Weighted clusters for the spin-1 Heisenberg model with single-ion anisotropy on the bond-decorated hyperhoneycomb lattice, J = (1, 0.5), Δ = 1, D = −0.5

Spins 1 sit on the infinite hyperhoneycomb lattice with an extra site on every bond. Its 3D cell has ten sites (A1 to A4, B1, B2, C1 to C4), and C1(0,−1,0) is C1 shifted by (0,−1,0) cells. Each cell's twelve bonds form two symmetry classes:
class 1, J₁ = 1: A1–B1, A2–B2, A3–B1, A4–B2 (making three-site paths)
class 2, J₂ = 0.5: A1–C1, A1–C2, A2–C1(0,−1,0), A2–C2, A3–C3(0,0,1), A3–C4(−1,0,1), A4–C3, A4–C4 (making chains)
H = Σ J (SˣᵢSˣⱼ + SʸᵢSʸⱼ + Δ SᶻᵢSᶻⱼ) + D Σ (Sᶻᵢ)² counts each bond once, with Δ = 1, D = −0.5 and ħ = 1. Bound the ground-state energy per site, e.

Bounds are rounded outwards (lower ones down, upper ones up). Gaps and percentages come from the printed numbers.

Let t₁, t₂ be the means of ⟨SˣSˣ + SʸSʸ⟩ over each class, z₁, z₂ those of ⟨SᶻSᶻ⟩ over each class and q(A), q(B), q(C) those of ⟨(Sᶻ)²⟩ over each letter's sites. Then e = 0.4 t₁ + 0.4 t₂ + 0.4 z₁ + 0.4 z₂ − 0.2 q(A) − 0.1 q(B) − 0.2 q(C). One bond splits by its total Sᶻ, with levels −2, 1, −1, −1, 1, 1 in class 1; −1, 0.5, −0.5, −0.5, 0.5, 0.5 in class 2. (Sᶻ)² is 0 or 1. Term by term, e ≥ −(2/5) × 2 − (4/5) × 1 − 0.5 = −2.1000.

Any state bounds e from above. These repeat a unit along the given cell vectors, perhaps with commuting or disjoint gates on top, so that interval arithmetic can evaluate them on the infinite lattice.
optimized unit | repeated by | e ≤
ten unentangled spins | (1,0,0) (0,1,0) (0,0,1) | −1.3 + 10⁻⁶
two 10-site clusters | (1,1,0) (1,0,−1) (1,−1,0) | −1.4417
two 10-site clusters joined by six 3-site gates | (1,1,0) (1,0,−1) (1,−1,0) | −1.4658

For Anderson's cluster bound, spread one cell's total couplings, 4 for t₁, 4 for t₂, 4 for z₁, 4 for z₂, −2 for q(A), −1 for q(B) and −2 for q(C), over the matching terms in a cluster, to make an operator W. Averaged over its symmetry copies, ⟨W⟩ = 10e in the ground state, so e ≥ λ/10 for its lowest eigenvalue λ. The weights can be tuned, and other terms added with weights that cancel over equivalent places, since neither changes that average. These are five of 23 clusters tried with tuned weights, each the best trade-off of bound and simplicity in its size range, except IV, picked as a weaker contrast:
I, A1 with its three neighbours: A1, B1, C1, C2
II, A1 with its three neighbours and one further site: A1, B1, A3, C1, C2
III, A1 with its three neighbours and three further sites: A1, B1, A3, C1, C2, A2, A2(0,1,0)
IV, B1 with its two neighbours and four further sites: B1, A1, A3, C1, C2, C3(0,0,1), C4(−1,0,1)
V, A1 with its three neighbours and five further sites: A1, B1, A3, C1, C2, A2, A2(0,1,0), C3(0,0,1), C4(−1,0,1)

The table has certified lower bounds on e, with the number of free weights in brackets. The gap is from a row's best bound to the best trial state's energy, relative to 1.1325, that state's depth below the infinite-temperature energy −1/3.
cluster | sites | bonds by class | equal weights | tuned weights | added pair terms | added three-site terms | gap | seconds
I | 4 | 1+2 | −1.5287 | none free | none free | none free | 5.6% | 0.1
II | 5 | 2+2 | −1.5246 | −1.4899 (3) | −1.4894 (4) | −1.4892 (6) | 2.1% | 0.4
III | 7 | 2+4 | −1.5354 | −1.4754 (6) | −1.4750 (8) | −1.4747 (12) | 0.79% | 1
IV | 7 | 2+4 | −1.4847 | none free | none free | none free | 1.7% | 0.2
V | 9 | 2+6 | −1.5105 | −1.4697 (9) | −1.4688 (21) | not run | 0.26% | 9
On V, tuned weights close 91% of the gap from −1.5105 and added pair terms 2.0%.

Number the sites of III from 1 to 7. Each row's terms share its weight evenly.
for | terms | equal weight | mean in a ground state of that W | tuned weight
t₁ | 1–2 | 2 | −0.620 | 2.7
t₁ | 2–3 | 2 | −0.815 | 1.3
t₂ | 1–4, 1–5 | 2 | −0.417 | 3.2
t₂ | 4–7, 5–6 | 2 | −0.688 | 0.8
z₁ | 1–2 | 2 | −0.682 | 4
z₁ | 2–3 | 2 | −0.761 | 0
z₂ | 1–4, 1–5 | 2 | −0.703 | 3.9
z₂ | 4–7, 5–6 | 2 | −0.853 | 0.1
q(A) | 1 | −0.5 | 0.843 | −1.7
q(A) | 3 | −0.5 | 0.839 | −0.2
q(A) | 6, 7 | −1 | 0.894 | −0.1
q(B) | 2 | −1 | 0.801 | −1
q(C) | 4, 5 | −2 | 0.869 | −2
Equal weights let t₂ be −0.688 on 4–7 but −0.417 on the equivalent 1–4. Tuning gives these two terms the weights 0.40 and 1.6, and both means become −0.405 in a mixture of the tuned W's lowest states. For total Sᶻ = 0, 1, 2, 3, 4, W's lowest levels are −14.7416, −14.7569, −14.5504, −14.4522, −14.2694, and no other sector goes below the least of them. With these rounded weights, interval Cholesky factorization proves W ≥ −14.7569, so e ≥ −1.4757. The table's −1.4754 comes from a separate certificate, with the weights tuned to seven decimals.

The best lower bound is the table's entry for V with added pair terms, whose certificate isn't printed. So −1.4688 ≤ e ≤ −1.4658, which is 0.1658 to 0.1688 below the unentangled state's −1.3. Diagonalizing 10 sites with periods (1,0,0) (0,1,0) (0,0,1) gives an uncertified −1.4693, which the lower bound rules out for the infinite lattice.
uncertified mean | optimum of cluster V | best trial state | difference × coefficient in e
t₁ | −0.5621 | −0.5428 | 0.0077
t₂ | −0.3540 | −0.3220 | 0.0128
z₁ | −0.8002 | −0.8154 | −0.0061
z₂ | −0.8298 | −0.8473 | −0.0070
q(A) | 0.8787 | 0.8884 | −0.0019
q(B) | 0.8651 | 0.8730 | −0.0008
q(C) | 0.9404 | 0.9493 | −0.0018
The last column adds up to 0.0029, which differs from cluster V's gap of 0.0030 owing to rounding.

Retuning cluster III, without added terms, at other values of D gives these bounds, beside some of its uncertified means:
D | e ≥ | q(A) | q(B) | q(C)
−1.1 | −2.0275 | 0.93 | 0.92 | 0.97
−0.9 | −1.8399 | 0.92 | 0.90 | 0.96
−0.7 | −1.6553 | 0.90 | 0.88 | 0.95
−0.3 | −1.3037 | 0.81 | 0.80 | 0.87
−0.1 | −1.1468 | 0.72 | 0.72 | 0.75
0.3 | −0.9034 | 0.54 | 0.55 | 0.45
Used as a trial state at another D, the original ground state has energy e + (0.4 q(A) + 0.2 q(B) + 0.4 q(C))(D + 0.5), which can't be below that row's bound. Since e ≤ −1.4658, D = −0.3 gives 0.4 q(A) + 0.2 q(B) + 0.4 q(C) ≥ (−1.3037 + 1.4658)/0.2 ≥ 0.810 and D = −0.9 gives 0.4 q(A) + 0.2 q(B) + 0.4 q(C) ≤ (−1.8399 + 1.4658)/(−0.4) ≤ 0.936.